The Neumann gap of a polyomino of 24 squares

· · A · · · · · ·
· B C D E · · F ·
G H I J K L M N O
P · Q · R S · · ·
· · T U V · · · ·
· W X · · · · · ·

With ∂ψ/∂n = 0 on the boundary of these 24 unit squares, the continuum −∇² has λ₁ = 0. Bound λ₂. Where does the comparison with a graph lose?

Bounds are rounded outwards (lower ones down, upper ones up). Widths come from the printed bounds.

Let m be the mean of ψ on a square. Over adjacent pairs, Σ(m − m′)² ≤ ∫|∇ψ|², and the variance within the squares is at most ∫|∇ψ|²/π². Adding the variances between and within them gives 1/λ₂ ≤ 1/a + 1/π², where a is the gap of the squares' graph Laplacian.

Dropping BH, CI, DJ, LS and QT leaves a tree. Join every pair of squares by its path. By Cauchy–Schwarz, 24/a is at most the largest total length of the paths through one link.

link | smaller side | sizes | each side's summed distances to it | total length
KR | RSTUVWX | 7, 17 | 16, 46 | 7×17 + 17×16 + 7×46 = 713
JK | GHIJPQ | 6, 18 | 12, 51 | 6×18 + 18×12 + 6×51 = 630
RV | TUVWX | 5, 19 | 10, 64 | 5×19 + 19×10 + 5×64 = 605
IJ | GHIPQ | 5, 19 | 7, 69 | 5×19 + 19×7 + 5×69 = 573
EK | ABCDE | 5, 19 | 9, 55 | 5×19 + 19×9 + 5×55 = 541
KL | FLMNO | 5, 19 | 9, 55 | 5×19 + 19×9 + 5×55 = 541
UV | TUWX | 4, 20 | 6, 83 | 4×20 + 20×6 + 4×83 = 532
DE | ABCD | 4, 20 | 5, 74 | 4×20 + 20×5 + 4×74 = 476
LM | FMNO | 4, 20 | 5, 74 | 4×20 + 20×5 + 4×74 = 476
TU | TWX | 3, 21 | 3, 103 | 3×21 + 21×3 + 3×103 = 435
HI | GHP | 3, 21 | 3, 89 | 3×21 + 21×3 + 3×89 = 393
CD | ABC | 3, 21 | 2, 94 | 3×21 + 21×2 + 3×94 = 387
MN | FNO | 3, 21 | 2, 94 | 3×21 + 21×2 + 3×94 = 387
TX | WX | 2, 22 | 1, 124 | 2×22 + 22×1 + 2×124 = 314
GH | GP | 2, 22 | 1, 110 | 2×22 + 22×1 + 2×110 = 286
WX | W | 1, 23 | 0, 146 | 23 + 146 = 169
GP | P | 1, 23 | 0, 132 | 23 + 132 = 155
AC | A | 1, 23 | 0, 116 | 23 + 116 = 139
BC | B | 1, 23 | 0, 116 | 23 + 116 = 139
FN | F | 1, 23 | 0, 116 | 23 + 116 = 139
NO | O | 1, 23 | 0, 116 | 23 + 116 = 139
IQ | Q | 1, 23 | 0, 94 | 23 + 94 = 117
RS | S | 1, 23 | 0, 78 | 23 + 78 = 101

So a ≥ 24/713 and λ₂ ≥ 0.0335. The full Laplacian has the diagonal (1, 2, 4, 3, 2, 1, 2, 3, 4, 3, 4, 3, 2, 3, 1, 1, 2, 3, 2, 3, 2, 2, 1, 2). With 0.094 taken off it, the pivots are 0.906, 1.91, 2.28, 2.47, 1.50, 0.906, 1.91, 1.71, 2.41, 1.66, 2.11, 2.43, 1.49, 1.13, 0.024, 0.043, −2.74, 3.84, 2.11, 1.83, 1.36, 1.08, 0.906, 0.0035. Only Q's is negative, so a > 0.094 and λ₂ ≥ 0.0931. From above, try a bilinear ψ with these corner values:

  ·   ·  −7  −7   ·   ·   ·   ·   ·   ·
  ·  −8  −7  −6  −2  −1   ·  22  22   ·
−11  −9  −8  −5  −2   2  10  19  22  24
−11 −10  −7  −5  −1   3   8  18  23  24
−11 −11  −6  −5  −1   2   4   ·   ·   ·
  ·  −6  −6  −5  −2   0   ·   ·   ·   ·
  ·  −6  −6  −6   ·   ·   ·   ·   ·   ·

Summed from A to X, ∫|∇ψ|² = (4 + 12 + 28 + 76 + 60 + 36 + 16 + 28 + 40 + 76 + 102 + 264 + 556 + 100 + 16 + 4 + 16 + 76 + 120 + 6 + 76 + 52 + 0 + 4)/6 = 884/3, ∫ψ² = (1642 + 2310 + 1534 + 544 + 48 + 16272 + 3790 + 2614 + 1426 + 418 + 60 + 1320 + 7084 + 15178 + 19468 + 4162 + 1198 + 58 + 708 + 1092 + 418 + 28 + 1296 + 1192)/36 = 20965/9 and ∫ψ = −5/4. Without its mean, ψ gives λ₂ ≤ 0.127. On triangles of diameter h, Crouzeix–Raviart elements with Liu's correction, and conforming linear ones, give these lower and upper bounds:

h | edges | lower | upper | width/upper | time
1 | 164 | 0.101 | 0.127 | 20% | 10 ms
1/2 | 616 | 0.1074 | 0.1174 | 8.5% | 30 ms
1/4 | 2384 | 0.1102 | 0.1142 | 3.5% | 50 ms
1/8 | 9376 | 0.1113 | 0.1130 | 1.5% | 0.4 s (also bounding λ₃ to λ₆)

Test each step on an accurate normalized trial state, of energy 0.1121 (uncertified). Its Σ(m − m′)² is 0.094636, which is 84% of that energy. Its means carry 99.15% of the norm, and their Rayleigh quotient on the graph is 0.0954, against a ≈ 0.0941. The largest jumps in m are 0.16 at LM, 0.13 at MN, 0.11 at KL and 0.079 at JK.